Ground state of 23 particles with the Yukawa repulsion exp(−r)/r on a cone

23 identical classical particles lie on the cone z = 2ρ, ρ ≤ 1 (ρ is the distance from the z axis). Each of the 253 pairs adds v = exp(−r)/r, with r the straight-line distance. Enclose the lowest energy E₀ over all configurations.

Bounds, including the cost of any other n, are rounded outwards (lower ones down, upper ones up). Gaps come from the printed bounds.

The tangent in r² at r = 1.81 gives v ≥ 0.21745 − 0.038777r² (rounded outwards). All points lie in a ball of squared radius 1.5625, so Σ_pairs r² ≤ 826.5625, and E₀ ≥ 22.9. A regular 23-gon at ρ = 1 has the distances 0.272, 0.54, 0.797, 1.039, 1.262, 1.462, 1.634, 1.776, 1.885, 1.958, 1.995. Unrounded, they give v = 2.80, 1.08, 0.566, 0.340, 0.224, 0.159, 0.119, 0.0954, 0.0806, 0.0721, 0.0681, so E₀ ≤ 128.9.

The best of 600 numerical descents (point group Cs), with its particles grouped by place on the meridian, and with distances and energies from the unrounded positions:
particles | ρ | z | azimuths φ (°) | nearest r | Σv within
1 | 0 | 0 | – | 0.41 | 0
1 | 0.183 | 0.367 | 318 | 0.41 | 0
1 | 0.305 | 0.609 | 138 | 0.545 | 0
2 | 0.423 | 0.847 | 30 246 | 0.628 | 0.5564
5 | 0.65 to 0.68 | 1.3 to 1.36 | 71 138 205 285 351 | 0.68 to 0.74 | 3.9720
13 | 1 | 2 | 0 28 55 83 111 138 166 193 221 249 276 304 332 | 0.47 to 0.48 | 28.4491
Pairs between rows add 40.3269. The total, verified and rounded up, gives E₀ ≤ 73.305.

Let K(x, x′) = Σ_m K_m(s, s′) cos m(φ − φ′), s being the place on the meridian. If each K_m is a positive semidefinite form in a few functions of s, then Σ_ij K, with i = j included, is a sum of squares. Subtracting it and sharing the one-body terms among the pairs gives E₀ ≥ 253 min [v − 2K(x, x′) + W(x) + W(x′)] with W = −K(x, x)/22. With functions adapted to the trial configuration above, a semidefinite program picks K at sampled positions, and the minimum is then bounded rigorously on small cells that cover all positions. Its dual, the relaxed optimum, is a pair distribution that no configuration need have. The table gives its (uncertified) particle count and mean z in zones cut midway between the rows above. Gaps are relative to 23a|v′(a)| = 44.2, with a = 0.477 the median nearest distance.
functions for m = 0, 1, … | relaxed optimum | lower bound | gap | seconds
5 2 1 1 | 1.68 at ≈0, 0.03 at 0.37, 0.32 at 0.62, 2.4 at 0.79, 2.31 at 1.16, 16.26 at 1.99 | 55.9 | 39% | 4.2
6 4 3 2 1 | 1.82 at ≈0, 0.18 at 0.45, 1.72 at 0.67, 0.52 at 0.83, 3.58 at 1.23, 15.18 at 2 | 64.94 | 19% | 4.5
9 6 5 4 3 2 1 1 | 1.15 at ≈0, 0.6 at 0.44, 1.44 at 0.56, 1.66 at 0.9, 4.55 at 1.32, 13.6 at 2 | 71.69 | 3.7% | 5.8
11 9 8 7 6 5 4 3 2 1 1 1 | 1.01 at ≈0, 0.97 at 0.37, 0.96 at 0.61, 2 at 0.83, 5.27 at 1.35, 12.79 at 2 | 73.123 | 0.41% | 17
13 12 11 10 9 7 7 6 5 4 3 3 2 1 1 1 | 1 at ≈0, 1 at 0.36, 1 at 0.61, 1.97 at 0.84, 5.25 at 1.36, 12.78 at 2 | 73.160 | 0.33% | 27

A harmonic costs nothing on a thin ring where its own sum vanishes. On the trial's largest row, the unrounded angles give Σ_ij cos m(φ − φ′) = 0.0006, 6×10⁻⁵, 0.002, 0.0005, 0.005, 1×10⁻⁵, 3×10⁻⁵, 0.01, 0.002, 0.02, 0.002, 0.08, 168.65, 0.12 for m = 1 to 14. Most of the best kernel's gap of 0.145 is lost in passing from sampled positions to whole cells.

The number n of particles with z < 1.6875 is 10 in the trial and 10.22 in the best kernel's relaxed optimum. Once n is fixed, pairs with two, one or no particles there can have separate minima. For n = 10 a new kernel gives 45 × 0.276204 + 130 × 0.291564 + 78 × 0.293868 ≥ 73.254. One more kernel is made for n = 0 to 9 together and one for n = 11 to 23 together (84 s in all), and each n takes the best bound from any kernel, the earlier ones included:
n | E, at least
0 to 7 | 75.190
8 | 74.475
9 | 73.715
10 | 73.254
11 | 73.422
12 | 73.902
13 to 23 | 74.367
Every ground state thus has n = 10, and any other n costs at least 0.11 more. In all, 73.254 ≤ E₀ ≤ 73.305, a gap of 0.12% against the tangent's 114%.